Ising model on the triangular lattice, with J₁, J₂, J₃, J₅ and h

The infinite triangular lattice consists of the integer points (x, y), with metric R² = x² + xy + y². Each site has a spin σ = ±1, and H = Σ J σᵢσⱼ − Σ h σᵢ, counting each pair once, with couplings labelled by symmetry class.

class | R² | example | pairs per site
1 | 1 | (0,0) to (1,0) | 3
2 | 3 | (0,0) to (1,1) | 3
3 | 4 | (0,0) to (2,0) | 3
5 | 9 | (0,0) to (3,0) | 3

Bound the ground-state energy per site, E₀, for (J₁, J₂, J₃, J₅, h) = (4, −3, −1, 2, 15), (5, 1, 1, 1, 14), (3, 1, 1, 1, 28), (4, 1, 1, −1, 31) and (10, 9, 11, −9, 46).

With spatial averages M = ⟨σ⟩ and C = ⟨σᵢσⱼ⟩, the energy per site is E = 3J₁C₁ + 3J₂C₂ + 3J₃C₃ + 3J₅C₅ − hM. An inequality that holds in every state of a small cluster can be averaged over all the cluster's symmetry images. That makes it a linear constraint on these moments in any configuration, periodic or not. Below, a, b, c, … are the values on a cluster's sites, in order, and brackets give the classes of their pairs. Each step adds a constraint that the last optimum violates, and minimizes E again. The steps were picked from a wider search, with the final certificate known.

For (4, −3, −1, 2, 15), E = −15M + 12C₁ − 9C₂ − 3C₃ + 6C₅. Term by term, E ≥ −45 at the moments (M, C₁, C₂, C₃, C₅) = (1, −1, 1, 1, −1).
On the pair a (0,0), b (1,0) [in class 1], L₁ = ⟨(1−a)(1−b)⟩ = 1 − 2M + C₁ ≥ 0. It was −2 at the last optimum; now linear programming gives E ≥ −30 at (0, −1, 1, 1, −1).
On the triangle a (0,0), b (3,0), c (1,1) [ac, bc in class 2; ab in 5], ⟨(a+b−c)²⟩ = 3 − 4C₂ + 2C₅ ≥ 1, as the sum is odd, so L₂ = 1 − 2C₂ + C₅ ≥ 0. It was −2; now E ≥ −21 at (0, −1, 0, 1, −1).
On (0,0), (2,0), (0,1) [ac in 1; bc in 2; ab in 3], (a−b+c)² ≥ 1 gives L₃ = 1 + C₁ − C₂ − C₃ ≥ 0. It was −1; now E ≥ −18 at (0, −1, 0, 0, −1).
On (0,0), (3,0), (0,3) [all pairs in class 5], (a+b+c)² ≥ 1 gives L₄ = 1 + 3C₅ ≥ 0. It was −2; now E ≥ −16 at (0, −1, 1/3, −1/3, −1/3).
On (0,0), (1,0), (0,1) [all pairs in class 1], (a+b+c)² ≥ 1 gives L₅ = 1 + 3C₁ ≥ 0. It was −2; now E ≥ −15 at (1/3, −1/3, 1/3, 1/3, −1/3).
On the centred triangle a (0,0), b (3,0), c (1,1), d (0,3) [ac, bc, cd in 2; ab, ad, bd in 5], ⟨(a+b−c+d−1)²⟩ = 5 − 4M − 6C₂ + 6C₅ ≥ 1, so L₆ = 2 − 2M − 3C₂ + 3C₅ ≥ 0. It was −2/3; now E ≥ −41/3 at (1/3, −1/3, 5/9, 1/9, 1/9).
On a (0,0), b (1,0), c (2,0), d (0,1), e (1,1) [ab, ad, bc, bd, be, ce, de in 1; ae, cd in 2; ac in 3], ⟨(a+b+c+d+e−2)²⟩ = 9 − 20M + 14C₁ + 4C₂ + 2C₃ ≥ 1, so L₇ = 4 − 10M + 7C₁ + 2C₂ + C₃ ≥ 0. It was −4/9; now E ≥ −66/5 at (2/5, −1/5, 3/5, 1/5, 1/5).
On a (1,−1), b (−1,0), c (0,0), d (1,0), e (2,0), f (0,1) [ac, ad, bc, cd, cf, de, df in 1; ab, ae, af, bf, ef in 2; bd, ce in 3; be in 5], ⟨(a−b+c+d−e+f−1)²⟩ = 7 − 4M + 6C₁ − 6C₂ − 4C₃ + 2C₅ ≥ 1, so L₈ = 3 − 2M + 3C₁ − 3C₂ − 2C₃ + C₅ ≥ 0. It was −2/5; now E ≥ −87/7 at (3/7, −1/7, 13/21, 1/21, 5/21).
The certificate is E + 87/7 = (3/14)L₁ + (6/7)L₂ + (15/14)L₆ + (6/7)L₇ + (27/14)L₈, in which no term is negative. From above, a search of periodic cells suggests σ = −1 only where x − y ≡ 0, 3 mod 7 (7-site cell). Per cell 12 of 21, 4 of 21, 10 of 21 and 8 of 21 pairs are antiparallel, which matches the optimum, so E₀ = −87/7.
Relative to the ordering energy (a uniformly random configuration’s energy minus this one’s), 87/7, the gap went 262%, 141%, 69%, 45%, 29%, 21%, 10%, 6.2%, 0, and dropping one constraint reopens it to 0.81% (L₁), 3.1% (L₂), 8.6% (L₆), 4.6% (L₇) or 6.2% (L₈). As C₅ = 5/21 − (34/21)L₁ − (17/21)L₂ + (4/7)L₆ + (4/21)L₇ + (2/21)L₈, any configuration within ε of E₀ has 5/21 − (68/9)ε ≤ C₅ ≤ 5/21 + (8/15)ε.

For (5, 1, 1, 1, 14), E = −14M + 15C₁ + 3C₂ + 3C₃ + 3C₅. With L₁ to L₈, E ≥ −152/15 at (−2/15, −1/3, −1, −1, −1/3).
On the rhombus a (0,0), b (1,0), c (0,1), d (1,1) [ab, ac, bc, bd, cd in 1; ad in 2], ⟨(a+b+c+d−1)²⟩ = 5 − 8M + 10C₁ + 2C₂ ≥ 1, so L₉ = 2 − 4M + 5C₁ + C₂ ≥ 0. It was −2/15; now E ≥ −10 at (0, −1/3, −1/3, −1, −1/3).
On the straight row a (−1,0), b (0,0), c (1,0), d (2,0) [ab, bc, cd in 1; ac, bd in 3; ad in 5], ⟨(a+b+c+d−1)²⟩ = 5 − 8M + 6C₁ + 4C₃ + 2C₅ ≥ 1, so L₁₀ = 2 − 4M + 3C₁ + 2C₃ + C₅ ≥ 0. It was −4/3; now E ≥ −26/3 at (−1/6, −1/3, −1, −2/3, −1/3).
On the centred hexagon a (1,0), b (2,0), c (0,1), d (1,1), e (2,1), f (0,2), g (1,2) [ab, ac, ad, bd, be, cd, cf, de, df, dg, eg, fg in 1; ae, af, bc, bg, cg, ef in 2; ag, bf, ce in 3], ⟨(a+b+c+2d+e+f+g−1)²⟩ = 11 − 16M + 36C₁ + 12C₂ + 6C₃ ≥ 1, so L₁₁ = 5 − 8M + 18C₁ + 6C₂ + 3C₃ ≥ 0. It was −23/3; now E ≥ −742/99 at (29/99, −5/27, 29/297, 1/33, −1/3).
On the sites of L₁₁, ⟨(a+b+c+d+e+f+g−2)²⟩ = 11 − 28M + 24C₁ + 12C₂ + 6C₃ ≥ 1, so L₁₂ = 5 − 14M + 12C₁ + 6C₂ + 3C₃ ≥ 0. It was −64/99; now E ≥ −29/4 at (1/4, −1/4, 1/4, 0, −1/4).
The certificate is E + 29/4 = (47/48)L₆ + (3/16)L₉ + (1/16)L₁₀ + (19/48)L₁₁ + (9/16)L₁₂. Take σ = −1 only at (0,0), (3,0), (1,1), (1,2), (3,2), (2,3), with periods (4,0), (0,4) (16-site 4×4 cell). Per cell 30 of 48, 18 of 48, 24 of 48 and 30 of 48 pairs are antiparallel, which matches the optimum, so E₀ = −29/4.
Relative to the ordering energy, 29/4, the gap went 40%, 38%, 20%, 3.4%, 0, and dropping one constraint reopens it to 2.1% (L₆), 0.41% (L₉), 0.41% (L₁₀), 3.4% (L₁₁) or 3.4% (L₁₂). The simpler choice of σ = −1 only where x − y ≡ 0, 2 mod 5 (5-site cell) has moments (1/5, −1/3, 7/15, −1/15, −1/15), so the certificate's nonzero term is L₁₂ = 4/5, and it lies (9/16)·(4/5) = 9/20 above the lower bound.

For (3, 1, 1, 1, 28), E = −28M + 9C₁ + 3C₂ + 3C₃ + 3C₅. With L₁ to L₁₂, E ≥ −22 at (1, 1, −1/3, −1/3, −1/3).
On (0,0), (3,0) [in class 5], L₁₃ = ⟨(1−a)(1−b)⟩ = 1 − 2M + C₅ ≥ 0. It was −4/3; now E ≥ −19 at (1, 1, 0, −1, 1).
On (0,0), (2,0) [in class 3], L₁₄ = ⟨(1−a)(1−b)⟩ = 1 − 2M + C₃ ≥ 0. It was −2; now E ≥ −16 at (1, 1, −1, 1, 1).
On (2,0), (0,1), (1,2) [all pairs in class 2], (a+b+c)² ≥ 1 gives L₁₅ = 1 + 3C₂ ≥ 0. It was −2; now E ≥ −130/9 at (7/9, 5/9, −1/3, 5/9, 5/9).
On the sites of L₁₁, ⟨(a+b+c+d+e+f+g−4)²⟩ = 23 − 56M + 24C₁ + 12C₂ + 6C₃ ≥ 1, so L₁₆ = 11 − 28M + 12C₁ + 6C₂ + 3C₃ ≥ 0. It was −40/9; now E ≥ −62/5 at (3/5, 1/5, 7/15, 1/5, 1/5).
The certificate is E + 62/5 = (9/5)L₁ + (1/5)L₆ + (12/5)L₁₃ + (6/5)L₁₄ + (3/5)L₁₆. Take σ = −1 only where x − y ≡ 0 mod 5 (5-site cell). Per cell 6 of 15, 4 of 15, 6 of 15 and 6 of 15 pairs are antiparallel, which matches the optimum, so E₀ = −62/5.
Relative to the ordering energy, 62/5, the gap went 77%, 53%, 29%, 16%, 0, and dropping one constraint reopens it to 2.2% (L₁), 0.81% (L₆), 15% (L₁₃), 15% (L₁₄) or 16% (L₁₆). For general couplings the multipliers are (6h − 21J₁ − 24J₂ − 36J₃ − 36J₅)/5 on L₁, (6J₁ − J₂ + 6J₃ + 6J₅ − h)/5 on L₆, (3J₂ + 3h − 18J₁ − 18J₃ − 3J₅)/5 on L₁₃, (12J₃ + 3h − 18J₁ − 12J₂ − 18J₅)/10 on L₁₄ and (6J₁ + 4J₂ + 6J₃ + 6J₅ − h)/10 on L₁₆. Varying h alone, the proof holds for 53/2 ≤ h ≤ 29. Above 29 the structure is beaten by σ = −1 only where 2x − y ≡ 0 mod 7 (7-site √7×√7 cell), with moments (5/7, 3/7, 3/7, 3/7, 3/7).

For (4, 1, 1, −1, 31), E = −31M + 12C₁ + 3C₂ + 3C₃ − 3C₅. With L₁ to L₁₆, E ≥ −18 at (1, 1, 1/3, 1, 1).
On (0,0), (1,1) [in class 2], L₁₇ = ⟨(1−a)(1−b)⟩ = 1 − 2M + C₂ ≥ 0. It was −2/3; now E ≥ −122/7 at (5/7, 3/7, 3/7, 3/7, 1).
On a (2,−1), b (0,0), c (1,0), d (2,0), e (3,0), f (0,1), g (1,1), k (2,1), l (0,2), m (1,2), add these lines, whose means follow the arrows:
  −6(b + e) − 12(a + c + d + f + g + k + l + m) → −108M
  2(ac + ad + bf + cd + cf + cg + dg + dk + ek + fg + fl + gk + gl + gm + km + lm) → 32C₁
  2(ag + ck + cl + df + dm + fm + kl) + ab + ae + bg + eg → 18C₂
  4(bl + em) + 2(af + ak + bd + ce + cm + dl + fk) → 22C₃
  −6be → −6C₅
  2(al + am) − 2(bm + el) → 0, in a further class 4, with R² = 7
Over 2¹⁰ states the least sum is −50, so L₁₈ = 25 − 54M + 16C₁ + 9C₂ + 11C₃ − 3C₅ ≥ 0. It was −8/7; now E ≥ −428/25 at (17/25, 9/25, 9/25, 13/25, 1).
On (0,0), (1,0), (3,0) [ab in 1; bc in 3; ac in 5], (a+b−c)² ≥ 1 gives L₁₉ = 1 + C₁ − C₃ − C₅ ≥ 0. It was −4/25; now E ≥ −154/9 at (7/9, 5/9, 5/9, 5/9, 1).
The certificate is E + 154/9 = (15/2)L₁ + (1/2)L₁₇ + (5/18)L₁₈ + (1/18)L₁₉ + (19/9)(1 − C₅). Take σ = −1 only at (0,0), with periods (3,0), (0,3) (9-site 3×3 cell). Per cell 6 of 27, 6 of 27, 6 of 27 and 0 of 27 pairs are antiparallel, which matches the optimum, so E₀ = −154/9.
Relative to the ordering energy, 154/9, the gap went 5.2%, 1.9%, 0.052%, 0, and dropping one constraint reopens it to 5.0% (L₁), 1.3% (L₁₇), 1.9% (L₁₈) or 0.052% (L₁₉). The simpler choice of σ = +1 everywhere has moments (1, 1, 1, 1, 1), so the certificate's nonzero term is L₁₈ = 4, and it lies (5/18)·4 = 10/9 above the lower bound.

For (10, 9, 11, −9, 46), E = −46M + 30C₁ + 27C₂ + 33C₃ − 27C₅. With L₁ to L₁₉, E ≥ −69 at (0, 0, −1/3, −1, 1).
On (0,0), (2,0), (0,2) [all pairs in class 3], (a+b+c)² ≥ 1 gives L₂₀ = 1 + 3C₃ ≥ 0. It was −2; now E ≥ −167/3 at (1/3, 2/9, −1/3, −1/3, 1).
On the sites of L₁₉, (b+c−a)² ≥ 1 gives L₂₁ = 1 − C₁ + C₃ − C₅ ≥ 0. It was −5/9; now E ≥ −1371/29 at (3/29, −3/29, −1/3, −3/29, 1).
On a (1,−1), b (2,−1), c (0,0), d (1,0), e (2,0), f (0,1), g (1,1), k (2,1), l (0,2), m (1,2), add:
  −2(a + m) − 4(b + c + d + e + f + g + k + l) → −36M
  3(ab + ac + km + lm) + 2(bd + be + cd + cf + de + df + dg + eg + ek + fg + fl + gk + gl) + ad + gm → 40C₁
  2(bc + bg + cg + dk + dl + ef + kl) + ae + af + em + fm → 18C₂
  2(bf + bk + ce + cl + el + fk) + ag + dm → 14C₃
  −8am → −8C₅
  2(bl + ck) − (ak + al + bm + cm) → 0, in class 4
Over 2¹⁰ states the least sum is −20, so L₂₂ = 10 − 18M + 20C₁ + 9C₂ + 7C₃ − 4C₅ ≥ 0. It was −48/29; now E ≥ −133/3 at (1/3, 1/9, −1/3, 1/9, 1).
The certificate is E + 133/3 = L₁₂ + (5/3)L₁₅ + (158/9)L₂₁ + (16/9)L₂₂ + (7/3)(1 − C₅). Take σ = −1 only where y ≡ 0 mod 3 (3-site cell). Per cell 4 of 9, 6 of 9, 4 of 9 and 0 of 9 pairs are antiparallel, which matches the optimum, so E₀ = −133/3.
Relative to the ordering energy, 133/3, the gap went 56%, 26%, 6.6%, 0, and dropping one constraint reopens it to 6.0% (L₁₅), 23% (L₂₁) or 6.6% (L₂₂). Dropping just L₁₂ costs nothing. For general couplings the multipliers are (h − 2J₁ − 2J₃)/4 on L₁₂, (12J₂ − 2J₁ − 2J₃ − h)/12 on L₁₅, (16J₃ + 2h − 11J₁)/9 on L₂₁, (14J₁ + 14J₃ − 5h)/36 on L₂₂ and (h − J₁ − 10J₃ − 9J₅)/3 on (1 − C₅). Varying h alone, the proof holds for 42 ≤ h ≤ 294/5. Below 42 the structure is beaten by σ = −1 only at (0,0), (2,0), (2,1), (1,2), with periods (3,0), (0,3) (9-site 3×3 cell), with moments (1/9, −1/27, −1/3, −1/27, 1).

The searches whose results were kept took 1 s.